Concavity in a coupling for hard-core bosons on a triangle with a tail

The bonds ⟨ij⟩ are 1–2, 1–3, 2–3, 3–4. N bosons, at most one to a site, have H = Σ [V nᵢnⱼ − t(bᵢ†bⱼ + bⱼ†bᵢ)]. Bound the lowest eigenvalue E(V) over the whole range given, and at its midpoint the ground-state mean O of dH/dV, which is Σ nᵢnⱼ.
  (a) N = 2; t = 3 on 3–4 and 2 elsewhere; 1 ≤ V ≤ 7
  (b) N = 2; t = 3 on 3–4 and 1 elsewhere; 7 ≤ V ≤ 9
  (c) N = 2; t = 2 on 3–4 and 3 elsewhere; 1 ≤ V ≤ 3

Bounds are rounded outwards (lower ones down, upper ones up). Percentages come from the rounded numbers as printed.

(a) No off-diagonal element is positive, so by Perron–Frobenius some ground state is nonnegative and has every symmetry. Up to the site permutation (1 2), the amplitudes (with their weights) are ψ₁ on 1100 (1), ψ₂ on 1010 (2), ψ₃ on 1001 (2), ψ₄ on 0011 (1). The weight w counts the configurations that share an amplitude. H is symmetric for the squared norm Σ wψ², and ⟨H⟩ = Σ wψ(Hψ)/Σ wψ². On the amplitudes, H acts as
  (Hψ)₁ = Vψ₁ − 4ψ₂
  (Hψ)₂ = −2ψ₁ + (−2 + V)ψ₂ − 3ψ₃
  (Hψ)₃ = −3ψ₂ − 2ψ₃ − 2ψ₄
  (Hψ)₄ = −4ψ₃ + Vψ₄

For any positive ψ, the lowest level is a weighted average of the entry-by-entry ratios Hψ/ψ, as the overlap of ψ with that nonnegative ground state shows. So the least ratio is a lower bound (Barta). Barta's bound at the two ends:
  at V = 1, ψ = (30, 50, 59, 35) gives Hψ = (−170, −287, −338, −201) and E ≥ −201/35 ≥ −5.75
  at V = 7, ψ = (5, 13, 35, 13) gives Hψ = (−17, −50, −135, −49) and E ≥ −27/7 ≥ −3.86
A minimum of linear functions is concave, so in between E lies above the chord through these bounds: E ≥ −6.065 + 0.315V.

The trial state (4, 8, 15, 7) gives
  E ≤ [−128 − 1104 − 2040 − 420 + (16 + 128 + 49)V]/(16 + 128 + 450 + 49) = (−3692 + 193V)/643,
so −4.805 ≤ E(4) ≤ −4.54. The midpoint's ground state is a trial state at both ends, so E(midpoint ± s) ≤ E(midpoint) ± sO. Thus (−3.86 + 4.54)/3 ≤ O ≤ (−4.54 + 5.75)/3, or 0.226 ≤ O ≤ 0.404. Numerically (uncertified) E(4) ≈ −4.542 and O ≈ 0.299, so the range is 60% of |O|.

(b) Now
  (Hψ)₁ = Vψ₁ − 2ψ₂
  (Hψ)₂ = −ψ₁ + (−1 + V)ψ₂ − 3ψ₃
  (Hψ)₃ = −3ψ₂ − ψ₃ − ψ₄
  (Hψ)₄ = −2ψ₃ + Vψ₄

Barta's bound at the two ends:
  at V = 7, ψ = (5, 19, 51, 11) gives Hψ = (−3, −44, −119, −25) and E ≥ −7/3 ≥ −2.34
  at V = 9, ψ = (2, 10, 33, 6) gives Hψ = (−2, −21, −69, −12) and E ≥ −21/10 = −2.1
The chord gives E ≥ −3.18 + 0.12V.

The trial state (1, 5, 15, 3) gives
  E ≤ [−10 − 510 − 990 − 90 + (1 + 50 + 9)V]/(1 + 50 + 450 + 9) = (−1600 + 60V)/510,
so −2.220 ≤ E(8) ≤ −2.19. The ends then give (−2.1 + 2.19) ≤ O ≤ (−2.19 + 2.34), or 0.090 ≤ O ≤ 0.150. Numerically E(8) ≈ −2.196 and O ≈ 0.117, so the range is 51% of |O|.

(c) Now
  (Hψ)₁ = Vψ₁ − 6ψ₂
  (Hψ)₂ = −3ψ₁ + (−3 + V)ψ₂ − 2ψ₃
  (Hψ)₃ = −2ψ₂ − 3ψ₃ − 3ψ₄
  (Hψ)₄ = −6ψ₃ + Vψ₄

Barta's bound at the two ends:
  at V = 1, ψ = (33, 43, 55, 42) gives Hψ = (−225, −295, −377, −288) and E ≥ −295/43 ≥ −6.87
  at V = 3, ψ = (2, 3, 6, 4) gives Hψ = (−12, −18, −36, −24) and E ≥ −6
The chord gives E ≥ −7.305 + 0.435V.

The trial state (5, 7, 11, 8) gives
  E ≤ [−210 − 812 − 1562 − 528 + (25 + 98 + 64)V]/(25 + 98 + 242 + 64) = (−3112 + 187V)/429,
so −6.435 ≤ E(2) ≤ −6.38. The ends then give (−6 + 6.38) ≤ O ≤ (−6.38 + 6.87), or 0.380 ≤ O ≤ 0.490. Numerically E(2) ≈ −6.383 and O ≈ 0.424, so the range is 26% of |O|.